Barta and Temple with polynomials for a Coulomb-plus-linear potential in a ball

(a) A particle in the unit ball, with ψ = 0 on the boundary, has H = −∇² + V with V = 3/r + 12r (ħ²/2m = 1). E₀ is its lowest energy with angular momentum ℓ = 1. Enclose E₀.
(b) As in (a), with V = 3/r + 30r.

Bounds are rounded outwards (lower ones down, upper ones up), the second level without V is rounded down, and energy variances are rounded up. Gaps and percentages come from the rounded numbers as printed.

(a) Writing ψ = rYf(r), with Y a spherical harmonic, makes f a radial function in 5 dimensions, with ∇²f = f″ + 4f′/r and weight r⁴.

If f > 0 inside, Barta's inequality gives E₀ ≥ inf U, where U = Hf/f.

For f = (1 − r)(1 − r/2) = 1 − 3r/2 + r²/2, Hf = 9/r − 19/2 + 27r/2 − 18r² + 6r³, and
  r(2 − r)(1 − r)(U − 30) = 18 − 79r + 117r² − 66r³ + 12r⁴ = (r − 7/12)²[(1 − r)(40 − 12r) + 983/93] + (625/372)(r − 103/150)² ≥ 0
so E₀ ≥ 30.

For f = (1 − r)(1 − r²/2) = 1 − r − r²/2 + r³/2, Hf = 7/r + 2 + 3r/2 − 21r²/2 − 6r³ + 6r⁴, and
  r(2 − r²)(U − 187/6) = 14 − 133r/3 + 21r² + 187r³/6 − 12r⁴ = (r − 1/2)²[r(115/6 − 12r) + 71/16] + (1859/48)(r − 15/26)² ≥ 0
so E₀ ≥ 187/6 > 31.166.

Without V the second level of this sector is j² > 59, with j the second zero of the Bessel function of order 3/2. As
  r(V − 12) = 3 − 12r + 12r² = 12(r − 1/2)² ≥ 0
H's second level is E₁ ≥ 59 + 12 = 71 = ρ. If E₁ ≥ ρ, then (H − E₀)(H − ρ) ≥ 0, so a state of mean energy η < ρ and variance σ² gives Temple's bounds η − σ²/(ρ − η) ≤ E₀ ≤ η.

For f = 1 − r/3 − 5r²/3 + r³, (H − 33)f = 13/(3r) − 52/3 + 54r² − 53r³ + 12r⁴. Averaging over the normalized measure, ⟨rⁿ⟩ = 5/(n + 5). Then
  ‖f‖² = ⟨1 − 2r/3 − 29r²/9 + 28r³/9 + 19r⁴/9 − 10r⁵/3 + r⁶⟩ = 1 − 5/9 − 145/63 + 35/18 + 95/81 − 5/3 + 5/11 = 599/12474
  (f, (H − 33)f) = ⟨13/(3r) − 169/9 − 13r/9 + 785r²/9 − 265r³/3 − 181r⁴/3 + 415r⁵/3 − 73r⁶ + 12r⁷⟩ = 65/12 − 169/9 − 65/54 + 3925/63 − 1325/24 − 905/27 + 415/6 − 365/11 + 5 = −29/5544
  ‖(H − 33)f‖² = ⟨169/(9r²) − 1352/(9r) + 2704/9 + 468r − 6994r²/3 + 5824r³/3 + 2500r⁴ − 5724r⁵ + 4105r⁶ − 1272r⁷ + 144r⁸⟩ = 845/27 − 1690/9 + 2704/9 + 390 − 34970/21 + 3640/3 + 12500/9 − 2862 + 20525/11 − 530 + 720/13 = 6508/27027
so η = 33 + (−29/5544)/(599/12474) = 78807/2396 and σ² = (6508/27027)/(599/12474) − (261/2396)² < 5.01. Thus E₀ ≥ 78807/2396 − 5.01/(71 − 78807/2396) > 32.759.

So 32.759 ≤ E₀ ≤ 32.892, a gap of 0.66% of the kinetic energy (20.2). Numerically (uncertified) E₀ ≈ 32.8357. On the same scale the lower bounds 30.000, 31.166 and 32.759 miss it by 14%, 8.3% and 0.38%, and the upper by 0.28%.

(b) For f = (1 − r)(1 − 2r/3) = 1 − 5r/3 + 2r²/3, Hf = 29/(3r) − 35/3 + 32r − 50r² + 20r³, and
  r(3 − 2r)(U − 245/6) = 29 − 257r/2 + 515r²/3 − 60r³ = (r − 1/2)²(853/8 − 60r) + (121/24)(r − 15/22)² ≥ 0
so E₀ ≥ 245/6 > 40.83.

As
  r(V − 75/4) = 3 − 75r/4 + 30r² = 30(r − 5/16)² + 9/128 ≥ 0
H's second level is E₁ ≥ 59 + 75/4 > 77 = ρ.

For f = 1 − r − r²/2 + r³/2, (H − 43)f = 7/r − 41 + 125r/2 − 7r² − 73r³/2 + 15r⁴. Averaging over the normalized measure, ⟨rⁿ⟩ = 5/(n + 5). Then
  ‖f‖² = ⟨1 − 2r + 2r³ − 3r⁴/4 − r⁵/2 + r⁶/4⟩ = 1 − 5/3 + 5/4 − 5/12 − 1/4 + 5/44 = 1/33
  (f, (H − 43)f) = ⟨7/r − 48 + 100r − 91r²/2 − 325r³/4 + 345r⁴/4 − r⁵/4 − 103r⁶/4 + 15r⁷/2⟩ = 35/4 − 48 + 250/3 − 65/2 − 1625/32 + 575/12 − 1/8 − 515/44 + 25/8 = 5/352
  ‖(H − 43)f‖² = ⟨49/r² − 574/r + 2556 − 5223r + 15877r²/4 + 2328r³ − 11487r⁴/2 + 2386r⁵ + 4489r⁶/4 − 1095r⁷ + 225r⁸⟩ = 245/3 − 1435/2 + 2556 − 8705/2 + 79385/28 + 1455 − 19145/6 + 1193 + 22445/44 − 1825/4 + 1125/13 = 4973/12012
so η = 43 + (5/352)/(1/33) = 1391/32 and σ² = (4973/12012)/(1/33) − (15/32)² < 13.5. Thus E₀ ≥ 1391/32 − 13.5/(77 − 1391/32) > 43.06.

So 43.06 ≤ E₀ ≤ 43.47, a gap of 2.0% of the kinetic energy (20.4). Numerically (uncertified) E₀ ≈ 43.282. On the same scale the lower bounds 40.83 and 43.06 miss it by 12% and 1.1%, and the upper by 0.92%.